Four neutrons in the 0j15/2 shell with J = 0 and J = 14 pairing: bounds on the lowest I = 14 level

Four neutrons occupy one j = 15/2 orbit, a finite basis of 16 states. In MeV,
H = −n₀ − 0.5 n₁₄,
where n_J counts the pairs of angular momentum J = 0, 2, …, 14. Bound E, the lowest of the five levels with total spin I = 14.

Bounds are rounded outwards (lower ones down, upper ones up), and the certificate's collected terms down. Gaps and percentages come from the printed numbers.

⟨H⟩ depends only on the mean n_J ≥ 0, so minimizing it under any conditions that every state obeys bounds E from below. There are 4·3/2 = 6 pairs, so E ≥ 6·(−1) = −6. Written as a sum over pairs, I² fixes X = 6 n₂ + 20 n₄ + 42 n₆ + 72 n₈ + 110 n₁₀ + 156 n₁₂ + 210 n₁₄ at I(I + 1) + 4·2·j(j + 1) = 210 + 510 = 720. These sum rules give −4.29, at n₀ = 18/7 and n₁₄ = 24/7.

The square of the rank-k multipole operator (k = 2, …, 15) can't be negative. Recoupled into pairs, it is G_k = 4 + 2 Σ R_k(J) n_J ≥ 0, with R_k(J) = −16{15/2 15/2 J; 15/2 15/2 k} (a 6j symbol). With v particles unpaired (the seniority), the quasi-spin Casimir gives n₀ = (4 − v)(14 − v)/32. The levels divide into 1 with v = 2 and 4 with v = 4, so n₀ ≤ 3/4.

Of these 15 inequalities the minimum violates eight. Each step imposes the violated one that raises the bound most. Only the closest runners-up are named, and bounds come from the unrounded minima.
1. Imposing n₀ ≤ 3/4 gives E ≥ −2.44, at n₀ = 3/4, n₂ = 15/8 and n₁₄ = 27/8. In its place, G₅ (which was −4.2) would give −2.92, G₃ (which was −3.1) would give −3.24 and G₇ (which was −2.3) would give −3.44.
2. G₃ = 4 − (881790 n₀ + 642694 n₂ + 194470 n₄ − 236642 n₆ − 400722 n₈ − 164970 n₁₀ + 294294 n₁₂ + 248430 n₁₄)/440895 is −2.13 there. Imposing G₃ ≥ 0 gives E ≥ −2.36, at n₀ = 3/4, n₄ ≈ 1.82, n₆ ≈ 0.214 and n₁₄ ≈ 3.21. In its place, G₅ (which was −1.9) would give −2.40 and G₁₅ (which was −0.074) would give −2.44.
Now all 15 hold. For a certificate, subtract the conditions with rounded multipliers, collect terms, and give all 6 pairs the lowest coefficient:
H ≥ H − 0.961 (3/4 − n₀) − 0.0584 G₃ + 0.00259 (X − 720)
≥ −2.820 + 0.077 n₀ + 0.100 n₂ + 0.077 n₄ + 0.077 n₆ + 0.133 n₈ + 0.263 n₁₀ + 0.443 n₁₂ + 0.076 n₁₄
≥ −2.820 + 6·0.076 ≥ −2.37. The unrounded certificate, which isn't printed, proves the stronger −2.36.
Leaving out one group at a time, the linear program falls to −2.75 without seniority and to −2.44 without the odd-rank G_k, and can spare the even-rank G_k.

Trial states in this sector bound E from above. The one of seniority 2, with n_J ≈ 0.75, 0.24, 0.20, 0.37, 0.66, 0.87, 1.04, 1.88, gives E ≤ −1.68. One of greatest G₂, with n_J ≈ 0.51, 0.04, 0.83, 0.52, 0.79, 0.29, 0.76, 2.26, gives E ≤ −1.63. The best I = 14 vector in 23 determinants (10 ms), with n_J ≈ 0.70, 0.14, 0.44, 0.48, 0.65, 0.62, 0.86, 2.10, gives E ≤ −1.75. The best vector's excess of 0.62 MeV over −2.37 comes from the certificate's terms (multiplier times value in the unrounded state), led by 0.367·0.863 for n₁₂ (51%), 0.187·0.623 for n₁₀ (19%), 0.0584·1.51 for G₃ (14%), 0.961·0.0461 for (3/4 − n₀) (7%) and 0.057·0.646 for n₈ (6%). The other 3% is rounding and smaller terms.

For O of the form a†a†a† (T1) or a†a†a (T2), the three-body terms of O†O + OO† ≥ 0 cancel, which leaves 40 matrix conditions on the n_J, of size ≤ 8. Step 2 violates nine, above all T2 at rank 9/2. That one implies −30 n₀ + 22 n₄ + 90 n₆ + 68 n₈ + 17 n₁₀ + 92 n₁₂ − 37 n₁₄ ≥ 0, where step 2 has −82, and this cut alone gives −2.31. With all 40, a minimum (uncertified) has n_J ≈ 0.75, 0.00, 1.14, 0.68, 0.19, 0.00, 0.45, 2.78.
conditions | E ≥ | gap | time
sum rules | −4.29 | 262% | <1 ms
linear program | −2.36 | 63% | 2 ms
+ T1 | −2.36 | 63% | 30 ms
+ T2 | −2.15 | 41% | 60 ms
Gaps to the upper bound are shares of the 0.97 MeV of binding below −0.78, the mean energy of all states. So −2.15 ≤ E ≤ −1.75 MeV, with the lower bound from the T2 row, whose own certificate isn't printed.

Nearby spins have these numbers of levels, two lower bounds and upper bound.
I | levels | linear program | + T1, T2 | E ≤
10 | 7 | −2.10 | −2.03 | −1.47
11 | 4 | −1.42 | −1.31 | −0.82
12 | 7 | −2.22 | −2.09 | −1.53
13 | 4 | −1.55 | −1.38 | −1.13
14 | 5 | −2.36 | −2.15 | −1.75
15 | 3 | −1.70 | −1.46 | −1.13
16 | 4 | −1.78 | −1.50 | −1.14
17 | 2 | −1.87 | −1.55 | −1.14
A further trial vector, of unrestricted spin, puts the ground state at or below −2.39. Run on all 23 possible spins, listed or not, the linear program leaves I = 0 or 24 for it, the least bound among the rest being −2.36 at I = 22. Adding T1 and T2 proves that I = 0, the least bound among the rest being −2.36 at I = 22, where only the linear program was run.